Casimir inequalities for a spin-½ Heisenberg strip with four sites and one heptagon per cell

Each cell n ∈ ℤ has spins aₙ, bₙ, cₙ and dₙ of length ½ (ħ = 1), and

H = Σₙ [aₙ·bₙ + aₙ·dₙ + dₙ·aₙ₊₁ + bₙ·cₙ + cₙ·cₙ₊₁].

Bound the ground-state energy per cell, e, in exact rationals by adding angular momenta.

Bounds and percentage ranges are rounded outwards (lower ends down, upper ends up), but a fraction's decimal after ≈ is rounded to the nearest. The gap and percentages come from the printed bounds.

Averaged over n, let x = ⟨aₙ·bₙ⟩, y = ⟨aₙ·dₙ + dₙ·aₙ₊₁⟩/2, z = ⟨bₙ·cₙ⟩ and u = ⟨cₙ·cₙ₊₁⟩, so that e = x + 2y + z + u. A block here is two groups of spins, with one coupling inside each and one between them. The pairs in a group of total length A add up to [A(A + 1) − Σs(s + 1)]/2, and groups of lengths A ≥ B have a scalar product in [−B(A + 1), AB]. A block's lowest level, averaged over its images under the lattice's symmetries, is a linear inequality on the means, and a linear program combines these.

Single bonds give x ≥ −3/4, y ≥ −3/4, z ≥ −3/4 and u ≥ −3/4, so e ≥ −3/4 − 3/2 − 3/4 − 3/4 = −15/4 = −3.75.

Blocks of three spins:
- a₂·(d₁ + b₂) ≥ −½×(1 + 1), so x + y ≥ −1 (the last optimum had −3/2).
- d₁·(a₁ + a₂) ≥ −½×(1 + 1), so y ≥ −1/2 (was −3/4).
- c₂·(c₁ + b₂) ≥ −½×(1 + 1), so z + u ≥ −1 (was −3/2).
Then e = (x + y) + y + (z + u) ≥ −1 − 1/2 − 1 = −5/2 = −2.5. An optimal point is x = −1/2, y = −1/2, z = −1/2, u = −1/2.

Blocks of four spins:
- a₂·(d₁ + b₂ + d₂) ≥ −½×(3/2 + 1), so x + 2y ≥ −5/4 (was −3/2).
Then e = (x + 2y) + (z + u) ≥ −5/4 − 1 = −9/4 = −2.25. An optimal point is x = −1/4, y = −1/2, z = −3/4, u = −1/4. Such blocks of five or six gain nothing in x, y, z and u alone.

Bring in the uncoupled p = ⟨cₙ·dₙ + dₙ·cₙ₊₁⟩/2, q = ⟨bₙ·dₙ + dₙ·bₙ₊₁⟩/2, r = ⟨bₙ·cₙ₊₁ + cₙ·bₙ₊₁⟩/2 and t = ⟨dₙ·dₙ₊₁⟩, which must cancel in the end:
- With d₁ + b₂ + d₂ of length ½ or 3/2, 3 a₂·(d₁ + b₂ + d₂) + d₁·b₂ + d₁·d₂ + b₂·d₂ is at least −9/4 − 3/4 = −3 or −15/4 + 3/4 = −3, so 3x + 6y + 2q + t ≥ −3.
- c₂·(c₁ + b₂ + c₃) ≥ −½×(3/2 + 1), so z + 2u ≥ −5/4.
- (c₁ + b₂ + c₂)² ≥ 3/4 (spin ½ or more) puts its three pairs' sum at or above (3/4 − 3×3/4)/2, so z + u + r ≥ −3/4.
- With b₁ + c₁ of length 0 or 1, −2 d₁·(b₁ + c₁) + b₁·c₁ is at least 0 − 3/4 = −3/4 or −1 + 1/4 = −3/4, so z − 2p − 2q ≥ −3/4.
- With c₁ + d₁ of length 0 or 1, −2 b₂·(c₁ + d₁) + c₁·d₁ is at least 0 − 3/4 = −3/4 or −1 + 1/4 = −3/4, so p − 2q − 2r ≥ −3/4.
- d₁·d₂ ≤ ½×½, so t ≤ 1/4.
Then e = (1/3)(3x + 6y + 2q + t) + (1/3)(z + u) + (1/9)(z + 2u) + (4/9)(z + u + r) + (1/9)(z − 2p − 2q) + (2/9)(p − 2q − 2r) − (1/3)t ≥ −1 − 1/3 − 5/36 − 1/3 − 1/12 − 1/6 − 1/12 = −77/36 ≈ −2.1389. An optimal point is x = −1/4, y = −4/9, z = −3/4, u = −1/4, p = −1/12, q = 1/12, r = 1/4, t = 1/4.

All two-group blocks of up to six among nine consecutive spins (ordered a₁, b₁, c₁, d₁, a₂, …), with 23 unknowns, give e ≥ −2.1126 from 21 inequalities, a separate certificate that is not printed. The uncoupled p, q, r and t were picked with hindsight, by trying subsets of the means in this program's certificate.

From above, take products of blocks in which two groups at full length are coupled to their least total spin. The projection theorem gives the moments, and a bond between blocks has their product. Periods of 1 and 2 cells were searched.
- Single spins, repeated every two cells: point a₁, c₁, a₂, b₂ up and b₁, d₁, c₂, d₂ down. Then x = (−1/4 + 1/4)/2 = 0, y = −1/4, z = −1/4 and u = −1/4, so e ≤ −1.
- Pairs, repeated every cell: couple b₁ with c₁ to a singlet, so that ⟨b₁·c₁⟩ = −3/4; likewise d₁ with a₂. Then x = 0, y = (−3/4 + 0)/2 = −3/8, z = −3/4 and u = 0, so e ≤ −3/2 = −1.5.
- Up to five spins: nothing lower was found.

Numerically, locally translation-invariant density matrices on 11 spins certify e ≥ −1.889 (0.8 s for the best cluster tried), and a matrix-product state of bond dimension 32 certifies e ≤ −1.830 (1 s). The gap between the rational bounds −2.1126 (from all two-group blocks) and −3/2 is 0.613, about 33% of |e| ≈ 1.830. By the numerical bounds, the rational lower bound's own error is 36 to 47% of that gap.

The matrix-product state has x = −0.220, y = −0.410, z = −0.552, u = −0.239, p = −0.065, q = 0.080, r = 0.146 and t = 0.176 (uncertified). Its excess over −77/36 is the sum of each inequality's slack times its multiplier:

inequality | slack | multiplier | product
3x + 6y + 2q + t ≥ −3 | 0.216 | 1/3 | 0.072
z + u ≥ −1 | 0.209 | 1/3 | 0.070
z + 2u ≥ −5/4 | 0.220 | 1/9 | 0.024
z + u + r ≥ −3/4 | 0.105 | 4/9 | 0.047
z − 2p − 2q ≥ −3/4 | 0.168 | 1/9 | 0.019
p − 2q − 2r ≥ −3/4 | 0.233 | 2/9 | 0.052
t ≤ 1/4 | 0.074 | 1/3 | 0.025

These products, from the rounded means, add up to 0.309.

With coupling J on the u bonds, e = x + 2y + z + Ju. Keep to coupled pairs. Other blocks then matter too:
- c₂·(c₁ + c₃) ≥ −½×(1 + 1), so u ≥ −1/2.

J | optimal x, y, z, u | e ≥
0 to 2 | −1/4, −1/2, −3/4, −1/4 | −2 − (1/4)J
2 to 4 | −3/4, −1/4, −1/4, −1/2 | −3/2 − (1/2)J